The monomer–dimer gas on a three-dimensional net with coordination 3, 4 and 7

The infinite net has sites A, B and C in each cell (r₁,r₂,r₃). The bonds are A–B(−1,0,0), A–C, A–C(0,−1,0), B–B(0,0,1), B–C, C–C(0,1,0), C–C(0,1,−1) and their translates, where a bare letter means cell 0. Dimers cover bonds, no two sharing a site, with activity z = 1/4. Bound the pressure p = lim (ln Z)/N per site.

Bounds are rounded outwards (lower ones down, upper ones up). Gaps and percentages come from the printed numbers.

By Heilmann–Lieb the matching polynomial's roots are real, with squares x ≤ 4(7 − 1) = 24. So p is the mean of g(x) = ½ ln(1 + (1/4)x), whose derivatives alternate in sign. By Godsil, ⟨xᵏ⟩ counts closed walks of length 2k on the tree of self-avoiding paths.

From A, the paths of 1, 2, … steps number 3, 15, 68, 276, 1088, and the closed walks of 2, 4, … steps 3, 3² + 3 + 2×6 = 24, 3³ + 2×3×15 + 3² + 2×6² + 68 = 266, then 3430 and 48114.
From B, the paths of 1, 2, … steps number 4, 14, 62, 272, 1102, and the closed walks of 2, 4, … steps 4, 4² + 2 + 2×3 + 6 = 30, 4³ + 2×4×14 + 2² + 2×3² + 6² + 62 = 296, then 3472 and 45622.
From C, the paths of 1, 2, … steps number 7, 31, 122, 476, 1856, and the closed walks of 2, 4, … steps 7, 7² + 2×2 + 3 + 4×6 = 80, 7³ + 2×7×31 + 2×2² + 3² + 4×6² + 122 = 1060, then 15136 and 226208.
With one ring of 3 bonds per cell, the mean first departs from that on the tree of all non-reversing paths at k = 3: 1628/3 − 6×1/3 = 1622/3.

For k = 0, 1, …, the moments mₖ = ⟨xᵏ⟩ begin 1, 14/3, 134/3, 1622/3, 7346, 106648, 4842770/3, 75396944/3. The means of (24 − x)xᵏ begin 58/3, 202/3, 1594/3, 5630, 69656, 2835886/3.

A Gauss, Radau or Lobatto rule replaces the spectrum by a few weighted nodes with the same moments up to order K, fixing none, one or both ends of x's range as nodes. The others are the roots of a polynomial that is orthogonal under the weight which vanishes at those ends. The rule integrates a Hermite interpolant of g, whose remainder has one sign, so rules with a node at 0 give lower bounds and the others upper bounds.
K = 1: Lobatto gives (29/36) g(0) + (7/36) g(24), so p ≥ 0.189.
   Gauss gives g(14/3), so p ≤ 0.387.
K = 2: Radau gives (103/201) g(0) + (98/201) g(67/7), so p ≥ 0.297.
   Radau gives 0.9423 g(101/29) + (103/1785) g(24) ≈ 0.2951 + 0.0561, so p ≤ 0.352.
K = 3: Lobatto gives 0.4500 g(0) + 0.5297 g(797/101) + (33/1627) g(24) ≈ 0 + 0.2886 + 0.0197, so p ≥ 0.308.
   Gauss, from the roots of 103x² − 1495x + 2376, gives 0.7381 g(1.817) + 0.2619 g(12.70) ≈ 0.1382 + 0.1871, so p ≤ 0.326.
K = 4: Radau, from the roots of 297x² − 5699x + 20138, gives 0.3381 g(0) + 0.5019 g(4.670) + 0.1600 g(14.52) ≈ 0 + 0.1941 + 0.1226, so p ≥ 0.3167.
   Radau, from the roots of 1614x² − 20551x + 27217, gives 0.68433 g(1.5014) + 0.30833 g(11.232) + 0.007342 g(24) ≈ 0.10905 + 0.20613 + 0.00714, so p ≤ 0.3224.
K = 5: Lobatto, from the roots of 217736x² − 3822219x + 11955723, gives 0.3118 g(0) + 0.49294 g(4.0730) + 0.192695 g(13.4814) + 0.002547 g(24) ≈ 0 + 0.17308 + 0.14210 + 0.00248, so p ≥ 0.3176.
   Gauss, from the roots of 81704x³ − 1930647x² + 10806751x − 8370568, gives 0.5481 g(0.9198) + 0.3415 g(7.165) + 0.1104 g(15.55) ≈ 0.0567 + 0.1753 + 0.0876, so p ≤ 0.3196.

Gaps are relative to the last row's midpoint, p ≈ 0.319, and some odd K are skipped.
K | p ≥ | p ≤ | gap/p
6 | 0.31858 | 0.31924 | 0.21%
7 | 0.31869 | 0.31893 | 0.075%
8 | 0.318806 | 0.318890 | 0.026%
10 | 0.318834 | 0.318846 | 0.0038%
12 | 0.3188378 | 0.3188394 | 0.00050%
These rules and 12 exact moments took 3 s. The Mayer series begins 7/12 − 67/96 + 811/576 − 3673/1024 ≈ −2.294, with growing terms. At K = 8, knowing only x ≤ 48 gives p ≤ 0.318908, and having no ceiling p ≤ 0.318926, which multiply the gap by 1.2 and 1.4.

The covered share of the sites is ρ = ⟨zx/(1 + zx)⟩. Its derivatives in x alternate too, and the rules without the top node are Padé approximants. These are the first few.
ρ ≤ 14z/(3 + 14z) ≤ 0.5385
ρ ≥ 98z/(21 + 201z) ≥ 0.3438
ρ ≤ (1442z + 7128z²)/(309 + 4485z + 7128z²) ≤ 0.4297
ρ ≥ (4158z + 39988z²)/(891 + 17097z + 60414z²) ≥ 0.3957
ρ ≤ (1143856z + 16080722z² + 25111704z³)/(245112 + 5791941z + 32420253z² + 25111704z³) ≤ 0.4095
K = 12 gives 0.405568 ≤ ρ ≤ 0.405586. The Bethe approximation, which ignores rings, gives p ≈ 0.31907, and that lies 0.072% of p above the upper bound.